Which orbitals need the T2′ condition

Example 1: germylene with its Ge–H2 and Ge–H3 bonds stretched to 2.15 Å, in 6-31G

Germylene (GeH₂, SMILES [GeH2]), with its Ge–H2 and Ge–H3 bonds stretched from 1.61 to 2.15 Å. Its nuclei are fixed at these points, in Å:
Ge 0 0 0.092
H2 0 −1.472 −1.474
H3 0 1.472 −1.474
We keep 6 electrons in 17 localized RHF/6-31G orbitals, and freeze 28 core electrons. Filled in Hartree–Fock: 1 = s(Ge), 2 = σ(Ge–H2), 3 = σ(Ge–H3). Empty: 4 = px(Ge), 5 = σ*(Ge–H2), 6 = σ*(Ge–H3). Outer (empty, and beyond the valence shells): 7–15 = s, px, py, pz, dxy, dyz, dz², dxz, dx²−y² on Ge; 16 = s on H2; 17 = s on H3.

H is the Hamiltonian in these orbitals, defined by its integrals rounded to doubles, and E₀ is its lowest singlet energy, in this finite basis and not the continuum. Energies are in millihartree, measured from the Hartree–Fock energy, rounded to −2076.04358 hartree. Hartree–Fock means the solution that our iterations reach, which need not be the lowest. Bounds are proved, rounding errors included, and other numbers are only computed. The bounds are rounded outwards, and the windows between them come from the printed numbers, as do percentages. A solve can stop short of its optimum, usually by under 0.1 millihartree, so two solves of the same program can differ slightly.

A lower bound L comes from a semidefinite program that writes H − L as a sum of squares, plus terms that vanish at this electron number and spin. The P, Q and G conditions supply the squares O†O in which O is a sum of terms a_p a_q (P), of terms a†_p a†_q (Q), or of terms a†_p a_q and a constant (G). The T2′ condition supplies (C + u)†(C + u) + (C + v)(C + v)†, whose three-body parts cancel. Here C is a sum of cubic terms a†_p a_q a_r, and u and v are sums of single annihilators. We use the doublet part of T2′, in which C has spin ½ and is a sum of terms E_pq a_r, where E_pq = a†_p↑ a_q↑ + a†_p↓ a_q↓. The dual program minimizes the energy over one- and two-electron density matrices that give the vanishing terms a zero mean and no allowed square a negative one. No real state need have these relaxed density matrices. A square's mean is a quadratic form in its coefficients, so each condition says that this form's matrix has no negative eigenvalue. To write it, we normal-order the terms with respect to Hartree–Fock, and count distinct products of spin-orbital operators as orthonormal.

An upper bound comes from a trial state, for which we try two or more choices of orbitals and starting point, suggested by a rough solve with T2′, and keep the most promising. Apart from the bound, we compute the state's second-order perturbation correction, from a random sample of its terms if there are too many to sum.

A selected-CI trial state of about 20,000 determinants in natural orbitals gives E₀ ≤ −91.27, and second-order perturbation theory would lower its energy by less than 0.01. P, Q and G give E₀ ≥ −101.48, so the window between the bounds is 10.21 wide.

The whole T2′ matrix has rows for 17³ = 4913 index triples pqr. It gives E₀ ≥ −91.57, a window of 0.30. To see which orbitals it needs, we now allow only the triples with at least two indices in a set A, and let u and v range over all orbitals. Each round tries adding each group of orbitals to A, and keeps the change that gains most. Where two tries are the same up to symmetry, we may solve just one. We stop once we have 94% of the whole matrix's gain or 70% of its triples, or when only one group is left. A group's change in occupation is the sum of |occupation − Hartree–Fock occupation| over its orbitals.
group | orbitals | change in occupation in the trial state | in the relaxed density matrices of P, Q and G
s(Ge) | 1 | 0.065 | 0.086
σ(Ge–H2) | 2, 5 | 0.217 | 0.247
σ(Ge–H3) | 3, 6 | 0.217 | 0.247
px(Ge) | 4 | 0.032 | 0.058
outer s(Ge) | 7 | 0.005 | 0.008
outer p(Ge) | 8–10 | 0.011 | 0.018
outer d(Ge) | 11–15 | 0.001 | 0.001
outer(H2) | 16 | 0.002 | 0.003
outer(H3) | 17 | 0.002 | 0.003

Before trying a change, we find the lowest and the fifth-lowest eigenvalue of the enlarged T2′ matrix at the present relaxed density matrices, in thousandths. A negative eigenvalue is a violation, and any above −0.05 is shown as 0. We also find the excess pair energy: how much lower the relaxed density matrices put the mean of H's double excitations ij → ab, from occupied to empty orbitals, than the trial state does. It counts the excitations whose four indices would contain an allowed triple for the first time. We leave it out where it is negligible for every change, and altogether if the relaxed one-electron density matrix, with either none or all of the triples, is far from the trial state's.

Round 1, with A empty.
change | new triples | lowest eigenvalue | fifth | excess pair energy
s(Ge) | 49 | −2.6 | 0 | 4.4
σ(Ge–H2) | 188 | −12.3 | −4.9 | 3.5
σ(Ge–H3) | 188 | −12.3 | −4.9 | 3.5
px(Ge) | 49 | −1.0 | 0 | 1.5
outer s(Ge) | 49 | 0 | 0 | 0.0
outer p(Ge) | 405 | 0 | 0 | 0.3
outer d(Ge) | 1025 | 0 | 0 | 0.3
outer(H2) | 49 | 0 | 0 | 0.2
outer(H3) | 49 | 0 | 0 | 0.2
Gains (here and below, from the unrounded bounds), largest first: σ(Ge–H2) 0.85, σ(Ge–H3) 0.85, s(Ge) 0.02, px(Ge) 0.01, outer s(Ge) 0.00, outer p(Ge) 0.00, outer d(Ge) 0.00, outer(H2) 0.00, outer(H3) 0.00.
We add σ(Ge–H2), which allows 2³ + 3·2²·15 = 188 triples and gives E₀ ≥ −100.63, a window of 9.36.

Round 2, with A = {2, 5}.
change | new triples | lowest eigenvalue | fifth | excess pair energy
s(Ge) | 217 | −9.7 | −4.9 | 3.7
σ(Ge–H3) | 500 | −15.2 | −9.6 | 3.0
px(Ge) | 217 | −4.7 | −1.2 | 1.3
outer s(Ge) | 217 | −1.0 | −0.4 | 0.2
outer p(Ge) | 837 | −2.6 | −1.6 | 1.2
outer d(Ge) | 1625 | −0.2 | −0.1 | 0.1
outer(H2) | 217 | −0.9 | −0.4 | 0.1
outer(H3) | 217 | −0.5 | −0.1 | 0.2
Gains, largest first: σ(Ge–H3) 3.1, s(Ge) 1.8, outer p(Ge) 0.78, px(Ge) 0.54, outer(H2) 0.22, outer s(Ge) 0.21, outer d(Ge) 0.08, outer(H3) 0.06.
We add σ(Ge–H3), which allows 4³ + 3·4²·13 = 688 triples and gives E₀ ≥ −97.53, a window of 6.26.

Round 3, with A = {2, 3, 5, 6}.
change | new triples | lowest eigenvalue | fifth | excess pair energy
s(Ge) | 337 | −5.7 | −3.1 | 2.4
px(Ge) | 337 | −5.5 | −2.0 | 0.9
outer s(Ge) | 337 | −1.1 | −0.8 | 0.5
outer p(Ge) | 1125 | −2.5 | −1.3 | 1.2
outer d(Ge) | 1985 | −0.2 | −0.1 | 0.2
outer(H2) | 337 | −0.7 | −0.3 | 0.1
outer(H3) | 337 | −0.7 | −0.3 | 0.1
Gains, largest first: s(Ge) 3.3, outer p(Ge) 1.8, px(Ge) 1.5, outer s(Ge) 0.76, outer d(Ge) 0.37, outer(H2) 0.35, outer(H3) 0.35.
We add s(Ge), which allows 5³ + 3·5²·12 = 1025 triples and gives E₀ ≥ −94.21, a window of 2.94.

Round 4, with A = {1–3, 5, 6}.
change | new triples | lowest eigenvalue | fifth
px(Ge) | 379 | −4.2 | −1.3
outer s(Ge) | 379 | −1.4 | −0.4
outer p(Ge) | 1215 | −2.0 | −1.0
outer d(Ge) | 2075 | −0.3 | −0.1
outer(H2) | 379 | −0.5 | −0.1
outer(H3) | 379 | −0.5 | −0.1
Gains, largest first: outer p(Ge) 1.4, px(Ge) 1.4, outer s(Ge) 0.69, outer d(Ge) 0.38, outer(H2) 0.29, outer(H3) 0.29.
We add outer p(Ge), which allows 8³ + 3·8²·9 = 2240 triples and gives E₀ ≥ −92.78, a window of 1.51.

Round 5, with A = {1–3, 5, 6, 8–10}.
change | new triples | lowest eigenvalue | fifth
px(Ge) | 433 | −2.9 | −0.4
outer s(Ge) | 433 | −0.3 | −0.1
outer d(Ge) | 1985 | −0.1 | −0.1
outer(H2) | 433 | −0.3 | −0.1
outer(H3) | 433 | −0.3 | −0.1
Gains, largest first: px(Ge) 0.89, outer s(Ge) 0.24, outer d(Ge) 0.18, outer(H2) 0.18, outer(H3) 0.18.
We add px(Ge), which allows 9³ + 3·9²·8 = 2673 triples and gives E₀ ≥ −91.89, a window of 0.62.

So 54% of the triples gain 9.59 of the possible 9.91, or 97%.

Example 2: CoH₄⁻ (singlet), in 6-31G

The definitions and methods carry over from above, with every symbol now referring to this example.

CoH₄⁻, tetrahedral at the metal. Its nuclei are fixed at these points, in Å:
Co 0 0 0
H2 0.895 0.895 −0.895
H3 −0.895 −0.895 −0.895
H4 0.895 −0.895 0.895
H5 −0.895 0.895 0.895
We keep 14 electrons in 26 localized RHF/6-31G orbitals, and freeze 18 core electrons. Filled in Hartree–Fock: 1 = dz²(Co), 2 = dx²−y²(Co), 3 = dxy(Co), 4 = σ(Co–H2), 5 = σ(Co–H3), 6 = σ(Co–H4), 7 = σ(Co–H5). Empty: 8 = dyz(Co), 9 = dxz(Co), 10 = s(Co). Outer (empty, and beyond the valence shells): 11–22 = s, px, py, pz, px′, py′, pz′, dxy, dyz, dz², dxz, dx²−y² on Co; 23 = s on H2; 24 = s on H3; 25 = s on H4; 26 = s on H5.

Energies are in millihartree, measured from the Hartree–Fock energy, rounded to −1383.18817 hartree.

A selected-CI trial state of about 500,000 determinants in natural orbitals gives E₀ ≤ −301.1, and second-order perturbation theory would lower its energy by 12.2. P, Q and G give E₀ ≥ −465.1, so the window between the bounds is 164.0 wide.

The whole T2′ matrix has rows for 26³ = 17576 index triples pqr. It gives E₀ ≥ −333.7, a window of 32.6. To see which orbitals it needs, we now allow only the triples with at least two indices in a set A, and let u and v range over all orbitals. Each round tries adding each group of orbitals to A, and also loosening the rule so that a triple needs one index fewer in A, and keeps the change that gains most per new triple.
group | orbitals | change in occupation in the trial state | in the relaxed density matrices of P, Q and G
filled(Co) | 1–3 | 1.312 | 1.446
Co–H bonds | 4–7 | 0.960 | 0.962
empty(Co) | 8–10 | 1.911 | 1.894
outer s(Co) | 11 | 0.007 | 0.022
outer p(Co) | 12–17 | 0.248 | 0.365
outer d(Co) | 18–22 | 0.048 | 0.065
outer(H2) | 23 | 0.014 | 0.016
outer(H3) | 24 | 0.014 | 0.016
outer(H4) | 25 | 0.014 | 0.016
outer(H5) | 26 | 0.014 | 0.016

Round 1, with A empty.
change | new triples | lowest eigenvalue | fifth
filled(Co) | 648 | −40.5 | −8.7
Co–H bonds | 1120 | −26.4 | −23.5
empty(Co) | 648 | −72.6 | −2.1
outer s(Co) | 76 | 0 | 0
outer p(Co) | 2376 | −2.5 | −1.9
outer d(Co) | 1700 | −1.6 | −0.6
outer(H2) | 76 | 0 | 0
outer(H3) | 76 | 0 | 0
outer(H4) | 76 | 0 | 0
outer(H5) | 76 | 0 | 0
Gains (here and below, from the unrounded bounds), largest first: Co–H bonds 5.7, filled(Co) 1.7, empty(Co) 0.41, outer p(Co) 0.29, outer d(Co) 0.24, outer s(Co) 0.00, outer(H2) 0.00, outer(H3) 0.00, outer(H4) 0.00, outer(H5) 0.00.
We add Co–H bonds, which allows 4³ + 3·4²·22 = 1120 triples and gives E₀ ≥ −459.4, a window of 158.3.

Round 2, with A = {4–7}.
change | new triples | lowest eigenvalue | fifth
filled(Co) | 2016 | −89.7 | −40.6
empty(Co) | 2016 | −104.3 | −51.4
outer s(Co) | 580 | −4.9 | −2.7
outer p(Co) | 4680 | −29.6 | −18.2
outer d(Co) | 3740 | −11.3 | −5.1
outer(H2) | 580 | −2.1 | −1.2
outer(H3) | 580 | −2.1 | −1.2
outer(H4) | 580 | −2.1 | −1.2
outer(H5) | 580 | −2.1 | −1.2
looser rule | 5808 | −53.4 | −38.3
Gains, largest first: looser rule 44.8, filled(Co) 30.3, empty(Co) 25.0, outer p(Co) 20.4, outer d(Co) 8.4, outer s(Co) 1.1, outer(H2) 0.94, outer(H3) 0.94, outer(H4) 0.94, outer(H5) 0.94.
We add filled(Co), which allows 7³ + 3·7²·19 = 3136 triples and gives E₀ ≥ −429.1, a window of 128.0.

Round 3, with A = {1–7}.
change | new triples | lowest eigenvalue | fifth
empty(Co) | 2664 | −118.9 | −37.3
outer s(Co) | 832 | −3.6 | −2.1
outer p(Co) | 5652 | −26.0 | −20.5
outer d(Co) | 4640 | −8.7 | −6.6
outer(H2) | 832 | −3.0 | −1.8
outer(H3) | 832 | −3.0 | −1.8
outer(H4) | 832 | −3.0 | −1.8
outer(H5) | 832 | −3.0 | −1.8
looser rule | 7581 | −68.8 | −35.4
Gains, largest first: empty(Co) 71.4, looser rule 68.2, outer p(Co) 34.4, outer d(Co) 24.9, outer(H2) 3.7, outer(H3) 3.7, outer(H4) 3.7, outer(H5) 3.7, outer s(Co) 2.3.
We add empty(Co), which allows 10³ + 3·10²·16 = 5800 triples and gives E₀ ≥ −357.7, a window of 56.6.

Round 4, with A = {1–10}.
change | new triples | lowest eigenvalue | fifth
outer s(Co) | 976 | −3.7 | −1.1
outer p(Co) | 5976 | −9.4 | −5.8
outer d(Co) | 5000 | −5.0 | −3.8
outer(H2) | 976 | −1.9 | −0.7
outer(H3) | 976 | −1.9 | −0.7
outer(H4) | 976 | −1.9 | −0.7
outer(H5) | 976 | −1.9 | −0.7
looser rule | 7680 | −9.4 | −7.9
Gains, largest first: looser rule 21.4, outer p(Co) 15.8, outer d(Co) 13.8, outer s(Co) 2.9, outer(H2) 1.6, outer(H3) 1.6, outer(H4) 1.6, outer(H5) 1.6.
We add outer s(Co), which allows 11³ + 3·11²·15 = 6776 triples and gives E₀ ≥ −354.8, a window of 53.7.

Round 5, with A = {1–11}.
change | new triples | lowest eigenvalue | fifth
outer p(Co) | 5940 | −6.6 | −5.5
outer d(Co) | 5000 | −4.5 | −3.5
outer(H2) | 1000 | −1.3 | −0.6
outer(H3) | 1000 | −1.3 | −0.6
outer(H4) | 1000 | −1.3 | −0.6
outer(H5) | 1000 | −1.3 | −0.6
looser rule | 7425 | −7.5 | −5.9
Gains, largest first: looser rule 18.8, outer p(Co) 15.0, outer d(Co) 13.2, outer(H2) 1.4, outer(H3) 1.4, outer(H4) 1.4, outer(H5) 1.4.
We add outer d(Co), which allows 16³ + 3·16²·10 = 11776 triples and gives E₀ ≥ −341.6, a window of 40.5.

So 67% of the triples gain 123.5 of the possible 131.4, or 94%.

Example 3: disilane with its Si1–Si2 bond stretched to 2.60 Å, in 6-31G

The definitions and methods carry over from above, with every symbol now referring to this example.

Disilane (H₆Si₂, SMILES [SiH3][SiH3], with its heavy atoms numbered from the left), with its Si1–Si2 bond stretched from 2.31 to 2.60 Å. Its nuclei are fixed at these points, in Å:
Si1 0 1.3 0
Si2 0 −1.3 0
H3 0.677 1.861 −1.173
H4 −1.354 1.861 0
H5 0.677 1.861 1.173
H6 −0.677 −1.861 −1.173
H7 −0.677 −1.861 1.173
H8 1.354 −1.861 0
We keep 14 electrons in 28 localized RHF/6-31G orbitals, and freeze 20 core electrons. Filled in Hartree–Fock: 1 = σ(Si1–Si2), 2 = σ(Si1–H3), 3 = σ(Si1–H4), 4 = σ(Si1–H5), 5 = σ(Si2–H6), 6 = σ(Si2–H7), 7 = σ(Si2–H8). Empty: 8 = σ*(Si1–Si2), 9 = σ*(Si1–H3), 10 = σ*(Si1–H4), 11 = σ*(Si1–H5), 12 = σ*(Si2–H6), 13 = σ*(Si2–H7), 14 = σ*(Si2–H8). Outer (empty, and beyond the valence shells): 15–18 = s, px, py, pz on Si1; 19–22 = s, px, py, pz on Si2; 23 = s on H3; 24 = s on H4; 25 = s on H5; 26 = s on H6; 27 = s on H7; 28 = s on H8.

Energies are in millihartree, measured from the Hartree–Fock energy, rounded to −581.20360 hartree.

A selected-CI trial state of about 1 million determinants in localized orbitals gives E₀ ≤ −155.7, and second-order perturbation theory would lower its energy by 0.78. P, Q and G give E₀ ≥ −205.4, so the window between the bounds is 49.7 wide.

The whole T2′ matrix has rows for 28³ = 21952 index triples pqr. It gives E₀ ≥ −158.0, a window of 2.3. To see which orbitals it needs, we now allow only the triples with at least one index in a set A, and let u and v range over all orbitals. Each round tries adding each group of orbitals to A, and keeps the change that gains most per new triple.
group | orbitals | change in occupation in the trial state | in the relaxed density matrices of P, Q and G
σ(Si1–Si2) | 1, 8 | 0.088 | 0.134
Si1–H bonds | 2–4, 9–11 | 0.174 | 0.248
Si2–H bonds | 5–7, 12–14 | 0.174 | 0.248
outer s(Si1) | 15 | 0.002 | 0.004
outer p(Si1) | 16–18 | 0.011 | 0.018
outer s(Si2) | 19 | 0.002 | 0.004
outer p(Si2) | 20–22 | 0.011 | 0.018
outer(H) | 23–28 | 0.015 | 0.018

We also find the excess pair energy: how much lower the relaxed density matrices put the mean of H's double excitations ij → ab, from occupied to empty orbitals, than the trial state does. It counts the excitations whose four indices would contain an allowed triple for the first time. We leave it out where it is negligible for every change, and altogether if the relaxed one-electron density matrix, with either none or all of the triples, is far from the trial state's.

Round 1, with A empty.
change | new triples | lowest eigenvalue | fifth | excess pair energy
σ(Si1–Si2) | 4376 | −27.4 | −16.0 | 24.1
Si1–H bonds | 11304 | −31.8 | −22.5 | 25.9
Si2–H bonds | 11304 | −31.8 | −22.5 | 25.9
outer s(Si1) | 2269 | −0.5 | −0.2 | 1.0
outer p(Si1) | 6327 | −2.2 | −1.4 | 4.1
outer s(Si2) | 2269 | −0.5 | −0.2 | 1.0
outer p(Si2) | 6327 | −2.2 | −1.4 | 4.1
outer(H) | 11304 | −2.1 | −2.0 | −1.0
Gains (here and below, from the unrounded bounds), largest first: Si1–H bonds 21.8, Si2–H bonds 21.8, σ(Si1–Si2) 10.0, outer(H) 4.4, outer p(Si1) 1.2, outer p(Si2) 1.2, outer s(Si1) 0.00, outer s(Si2) 0.00.
We add σ(Si1–Si2), which allows 28³ − 26³ = 4376 triples and gives E₀ ≥ −195.4, a window of 39.7.

Round 2, with A = {1, 8}.
change | new triples | lowest eigenvalue | fifth | excess pair energy
Si1–H bonds | 9576 | −22.8 | −18.6 | 13.0
Si2–H bonds | 9576 | −22.8 | −18.6 | 13.0
outer s(Si1) | 1951 | −1.2 | −0.8 | 0.9
outer p(Si1) | 5409 | −3.6 | −2.0 | 2.6
outer s(Si2) | 1951 | −1.2 | −0.8 | 0.9
outer p(Si2) | 5409 | −3.6 | −2.0 | 2.6
outer(H) | 9576 | −2.7 | −1.9 | −0.3
Gains, largest first: Si1–H bonds 21.1, Si2–H bonds 21.1, outer(H) 6.5, outer p(Si1) 3.9, outer p(Si2) 3.9, outer s(Si1) 1.1, outer s(Si2) 1.1.
We add Si1–H bonds, which allows 28³ − 20³ = 13952 triples and gives E₀ ≥ −174.3, a window of 18.6.

Round 3, with A = {1–4, 8–11}.
change | new triples | lowest eigenvalue | fifth | excess pair energy
Si2–H bonds | 5256 | −14.7 | −12.9 | 10.4
outer s(Si1) | 1141 | −0.3 | −0.3 | 0.2
outer p(Si1) | 3087 | −0.7 | −0.4 | 0.3
outer s(Si2) | 1141 | −0.7 | −0.5 | 0.5
outer p(Si2) | 3087 | −2.5 | −1.5 | 1.8
outer(H) | 5256 | −1.5 | −1.2 | 0.0
Gains, largest first: Si2–H bonds 16.2, outer p(Si2) 3.0, outer(H) 2.9, outer s(Si2) 0.67, outer p(Si1) 0.62, outer s(Si1) 0.26.
We add Si2–H bonds, which allows 28³ − 14³ = 19208 triples and gives E₀ ≥ −158.1, a window of 2.4.

So 88% of the triples gain 47.3 of the possible 47.4, or 100%.

Example 4: arsine with the three bonds at As in one plane, in 6-31G

The definitions and methods carry over from above, with every symbol now referring to this example.

Arsine (AsH₃, SMILES [AsH3]), with the three bonds at As in one plane. Its nuclei are fixed at these points, in Å:
As 0 0 0
H2 0.748 0 −1.295
H3 −1.496 0 0
H4 0.748 0 1.295
We keep 8 electrons in 19 localized RHF/6-31G orbitals, and freeze 28 core electrons. Filled in Hartree–Fock: 1 = py(As), 2 = σ(As–H2), 3 = σ(As–H3), 4 = σ(As–H4). Empty: 5 = σ*(As–H2), 6 = σ*(As–H3), 7 = σ*(As–H4). Outer (empty, and beyond the valence shells): 8–16 = s, px, py, pz, dxy, dyz, dz², dxz, dx²−y² on As; 17 = s on H2; 18 = s on H3; 19 = s on H4.

Energies are in millihartree, measured from the Hartree–Fock energy, rounded to −2235.49439 hartree.

A selected-CI trial state of about 200,000 determinants in natural orbitals gives E₀ ≤ −84.1, and second-order perturbation theory would lower its energy by 0.01. P, Q and G give E₀ ≥ −103.2, so the window between the bounds is 19.1 wide.

The whole T2′ matrix has rows for 19³ = 6859 index triples pqr. It gives E₀ ≥ −84.6, a window of 0.5. To see which orbitals it needs, we now allow only the triples with all three indices in a set A, and let u and v range over all orbitals. Each round tries adding each group of orbitals to A, and also loosening the rule so that a triple needs one index fewer in A, and keeps the change that gains most per new triple.
group | orbitals | change in occupation in the trial state | in the relaxed density matrices of P, Q and G
py(As) | 1 | 0.028 | 0.060
σ(As–H2) | 2, 5 | 0.065 | 0.083
σ(As–H3) | 3, 6 | 0.065 | 0.083
σ(As–H4) | 4, 7 | 0.065 | 0.083
outer s(As) | 8 | 0.008 | 0.012
outer p(As) | 9–11 | 0.020 | 0.032
outer d(As) | 12–16 | 0.001 | 0.001
outer(H2) | 17 | 0.002 | 0.003
outer(H3) | 18 | 0.002 | 0.003
outer(H4) | 19 | 0.002 | 0.003

We also find the excess pair energy: how much lower the relaxed density matrices put the mean of H's double excitations ij → ab, from occupied to empty orbitals, than the trial state does. It counts the excitations whose four indices would contain an allowed triple for the first time. We leave it out where it is negligible for every change, and altogether if the relaxed one-electron density matrix, with either none or all of the triples, is far from the trial state's.

We start with σ(As–H3) and σ(As–H4), where the trial state changes the occupations most. That allows 4³ = 64 triples and gives E₀ ≥ −102.9, a window of 18.8.

Round 1, with A = {3, 4, 6, 7}.
change | new triples | lowest eigenvalue | fifth | excess pair energy
py(As) | 61 | −2.4 | −0.6 | 1.8
σ(As–H2) | 152 | −14.0 | −13.0 | 4.2
outer s(As) | 61 | −2.2 | −1.1 | 0.3
outer p(As) | 279 | −2.2 | −1.5 | 3.1
outer d(As) | 665 | −0.1 | 0 | 0.3
outer(H2) | 61 | −0.1 | 0 | 0.0
outer(H3) | 61 | −0.6 | −0.2 | 0.4
outer(H4) | 61 | −0.6 | −0.2 | 0.4
looser rule | 720 | −12.0 | −9.7 | 5.8
Gains (here and below, from the unrounded bounds), largest first: σ(As–H2) 4.8, looser rule 4.8, outer p(As) 0.46, outer s(As) 0.30, py(As) 0.23, outer(H3) 0.08, outer(H4) 0.08, outer(H2) 0.02, outer d(As) 0.01.
We add σ(As–H2), which allows 6³ = 216 triples and gives E₀ ≥ −98.0, a window of 13.9.

Round 2, with A = {2–7}.
change | new triples | lowest eigenvalue | fifth | excess pair energy
py(As) | 127 | −3.0 | −2.0 | 2.4
outer s(As) | 127 | −3.6 | −2.2 | 0.7
outer p(As) | 513 | −4.8 | −2.9 | 4.6
outer d(As) | 1115 | −0.2 | −0.1 | 0.5
outer(H2) | 127 | −1.0 | −0.6 | 0.4
outer(H3) | 127 | −1.0 | −0.6 | 0.4
outer(H4) | 127 | −1.0 | −0.6 | 0.4
looser rule | 1404 | −4.8 | −4.3 | 5.7
Gains, largest first: looser rule 5.4, outer p(As) 2.5, py(As) 1.2, outer s(As) 1.1, outer(H2) 0.44, outer(H4) 0.44, outer(H3) 0.43, outer d(As) 0.19.
We add py(As), which allows 7³ = 343 triples and gives E₀ ≥ −96.8, a window of 12.7.

Round 3, with A = {1–7}.
change | new triples | lowest eigenvalue | fifth | excess pair energy
outer s(As) | 169 | −3.4 | −1.6 | 1.5
outer p(As) | 657 | −5.6 | −3.2 | 2.9
outer d(As) | 1385 | −0.2 | −0.2 | 0.7
outer(H2) | 169 | −1.0 | −0.4 | 0.5
outer(H3) | 169 | −1.0 | −0.4 | 0.5
outer(H4) | 169 | −1.0 | −0.4 | 0.5
looser rule | 1764 | −6.6 | −3.8 | 5.2
Gains, largest first: looser rule 8.9, outer p(As) 4.1, outer s(As) 1.2, outer(H2) 0.58, outer(H4) 0.58, outer(H3) 0.57, outer d(As) 0.38.
We add outer s(As), which allows 8³ = 512 triples and gives E₀ ≥ −95.6, a window of 11.5.

Round 4, with A = {1–8}.
change | new triples | lowest eigenvalue | fifth | excess pair energy
outer p(As) | 819 | −5.7 | −3.3 | 2.3
outer d(As) | 1685 | −0.2 | −0.2 | 0.8
outer(H2) | 217 | −1.2 | −0.5 | 0.5
outer(H3) | 217 | −1.2 | −0.5 | 0.5
outer(H4) | 217 | −1.2 | −0.5 | 0.5
looser rule | 2112 | −6.2 | −3.6 | 4.1
Gains, largest first: looser rule 8.9, outer p(As) 5.3, outer(H2) 0.75, outer(H3) 0.75, outer(H4) 0.75, outer d(As) 0.50.
We add outer p(As), which allows 11³ = 1331 triples and gives E₀ ≥ −90.3, a window of 6.2.

Round 5, with A = {1–11}.
change | new triples | lowest eigenvalue | fifth | excess pair energy
outer d(As) | 2765 | −0.7 | −0.3 | 1.0
outer(H2) | 397 | −1.1 | −0.4 | 0.3
outer(H3) | 397 | −1.1 | −0.4 | 0.3
outer(H4) | 397 | −1.1 | −0.4 | 0.3
looser rule | 2904 | −1.8 | −0.9 | 1.8
Gains, largest first: looser rule 5.0, outer d(As) 2.0, outer(H2) 0.99, outer(H3) 0.99, outer(H4) 0.99.
We add outer(H2), which allows 12³ = 1728 triples and gives E₀ ≥ −89.3, a window of 5.2.

Round 6, with A = {1–11, 17}.
change | new triples | lowest eigenvalue | fifth | excess pair energy
outer d(As) | 3185 | −0.7 | −0.3 | 1.0
outer(H3) | 469 | −1.1 | −0.4 | 0.3
outer(H4) | 469 | −1.1 | −0.4 | 0.3
looser rule | 3024 | −1.4 | −0.8 | 1.5
Gains, largest first: looser rule 4.3, outer d(As) 2.2, outer(H4) 1.1, outer(H3) 1.1.
We add outer(H4), which allows 13³ = 2197 triples and gives E₀ ≥ −88.2, a window of 4.1.

Round 7, with A = {1–11, 17, 19}.
change | new triples | lowest eigenvalue | fifth | excess pair energy
outer d(As) | 3635 | −0.8 | −0.3 | 1.0
outer(H3) | 547 | −1.0 | −0.4 | 0.2
looser rule | 3042 | −1.0 | −0.5 | 1.2
Gains, largest first: looser rule 3.4, outer d(As) 2.6, outer(H3) 1.3.
We add outer(H3), which allows 14³ = 2744 triples and gives E₀ ≥ −86.9, a window of 2.8.

So 40% of the triples gain 16.3 of the possible 18.6, or 88%.